Cutting an 11-site piece of the triangular lattice into fragments: lower bounds in the Hubbard model

The sites, with one orbital each, lie on a triangular grid:

     1       2
       3   4   5
 6   7   8   9
  10  11

The 18 nearest-neighbour bonds are 3–4–5, 6–7–8–9, 10–11, 1–3, 2–4, 2–5, 3–7, 3–8, 4–8, 4–9, 5–9, 6–10, 7–10, 7–11 and 8–11. The Hamiltonian is H = −t Σ hᵢⱼ + U Σ nᵢ↑nᵢ↓, where hᵢⱼ = Σσ (c†ᵢσ cⱼσ + h.c.) hops along a bond. Here t = 1 and U = 12, so energies are in units of t.

We bound E₀, the lowest energy of this finite lattice model with 11 electrons, using interacting pieces of at most six sites.

Bounds are rounded outwards (lower ones down, upper ones up). Gaps and percentages come from the printed numbers.

From above, the best determinant found gives −2.314 and a Lanczos vector of spin 1/2 over 213,444 determinants gives E₀ ≤ −2.974, with a hopping energy of −5.71. For a lower bound, put xᵢ = nᵢ − 1 and qᵢ = xᵢ²/2. Since Σxᵢ = 0, the on-site terms equal 12Σqᵢ, and any multiple μΣxᵢ can be subtracted. If H is cut into pieces, E₀ is at least the sum of their lowest eigenvalues, each taken over all electron numbers N and spins S (Anderson's bound).

Start with the stars (a site and its neighbours). A piece that lies inside a larger one is dropped. Each term is shared equally among those of the four pieces that contain it. Here μ = 0. Like pieces share a row.

piece | how many | N, S | energy ≥
−h₁₃ − (1/3)(h₃₄ + h₃₇ + h₄₈ + h₇₈) − (1/4)h₃₈ + 12q₁ + 3(q₃ + q₈) + 4(q₄ + q₇) | 1 | 5, 1/2 | −0.7660
−(h₂₄ + h₂₅ + h₄₅ + h₅₉) − (1/3)(h₃₄ + h₄₈) − (1/4)h₃₈ − (1/2)(h₄₉ + h₈₉) + 12(q₂ + q₅) + 3(q₃ + q₈) + 4q₄ + 6q₉ | 2 | 6, 0 | −1.3393
−(1/3)(h₃₄ + h₃₇ + h₄₈ + h₇₈) − (1/4)h₃₈ − (1/2)(h₄₉ + h₇,₁₁ + h₈₉ + h₈,₁₁) + 3(q₃ + q₈) + 4(q₄ + q₇) + 6(q₉ + q₁₁) | 1 | 6, 0 | −0.7933

So E₀ ≥ −0.7660 − 2×1.3393 − 0.7933 = −4.2379. The pieces' ground states disagree: ⟨h₃₈⟩ is 0.12 in {1, 3, 4, 7, 8} but 0.59 in {3, 6, 7, 8, 10, 11} (the symmetry-averaged trial state has 0.32), and ⟨q₄⟩ is 0.017 in {1, 3, 4, 7, 8} but 0.043 in {2, 3, 4, 5, 8, 9} (the trial state has 0.025). Moving a little of a term to the piece where it contributes the higher energy raises the sum.

The next table tunes the shares, then adds a free-electron piece that spans the whole graph (its minimum is −Σ|one-electron levels|), and then lets overlapping pieces trade terms Sᵢ·Sⱼ, xᵢxⱼ and longer hops that cancel in the sum. Each entry has its own tuned μ. A linking piece is a bond that those rings miss, with its neighbours if that makes at most six.

pieces | how many | sites in each | equal | tuned | free piece | trades | gap/hopping energy | seconds
bonds | 18 | 2 | −16.382 | −15.910 | −11.693 | −11.693 | 153% | 1.3
stars | 4 | 5–6 | −4.238 | −3.249 | −3.249 | −3.181 | 3.6% | 12
connected triples | 34 | 3 | −8.769 | −5.631 | −5.631 | −5.485 | 44% | 8.4
connected sets of four | 61 | 4 | −8.275 | −4.153 | −4.153 | −3.980 | 18% | 49
fused triangles (joined in pairs where they share a bond) with linking pieces | 7 | 4–5 | −5.220 | −4.090 | −4.090 | −3.959 | 17% | 1.3

For the stars, the three steps remove 78%, 0% and 5% of the equal shares' gap.

Here is a whole certificate on the stars, with the shares from the column “tuned” rounded. Here μ = 0.04. Copies are images under the symmetry (2↔6, 4↔7, 5↔10, 9↔11). A piece's slack is its mean in the symmetry-averaged trial state less its bound.

piece | copies | N, S | energy ≥ | slack
−h₁₃ − 0.52(h₃₄ + h₃₇) − 0.46h₃₈ − 0.09(h₄₈ + h₇₈) + 12q₁ + 11.17q₃ + 0.65(q₄ + q₇) + 0.45q₈ − 0.04x₁ + 0.14x₃ − 0.23(x₄ + x₇) − 0.1x₈ | 1 | 5, 3/2 | −0.577 | 0.085
−(h₂₄ + h₂₅ + h₄₅ + h₅₉) − 0.41h₃₄ − 0.09h₃₈ − 0.64h₄₈ − 0.93h₄₉ − 0.62h₈₉ + 12(q₂ + q₅) − 0.02q₃ + 10.99q₄ + 1.51q₈ + 11.02q₉ − 0.04(x₂ + x₅) − 0.02x₃ + 0.28x₄ + 0.12x₈ + 0.05x₉ | 2 | 7, 1/2 | −1.174 | 0.050
−0.07(h₃₄ + h₃₇ + h₄₉ + h₇,₁₁) − 0.36h₃₈ − 0.27(h₄₈ + h₇₈) − 0.38(h₈₉ + h₈,₁₁) + 0.87q₃ + 0.36(q₄ + q₇) + 8.53q₈ + 0.98(q₉ + q₁₁) − 0.14x₃ − 0.09(x₄ + x₇ + x₉ + x₁₁) − 0.18x₈ | 1 | 6, 1 | −0.334 | 0.099

So E₀ ≥ −0.577 − 2×1.174 − 0.334 = −3.259. The slacks of all copies add up to 0.284, which is this certificate's gap up to rounding, and 35% of that lies in the piece on {2, 3, 4, 5, 8, 9} and its image. The best entry in the table of all the cuts gives −3.181 ≤ E₀ ≤ −2.974.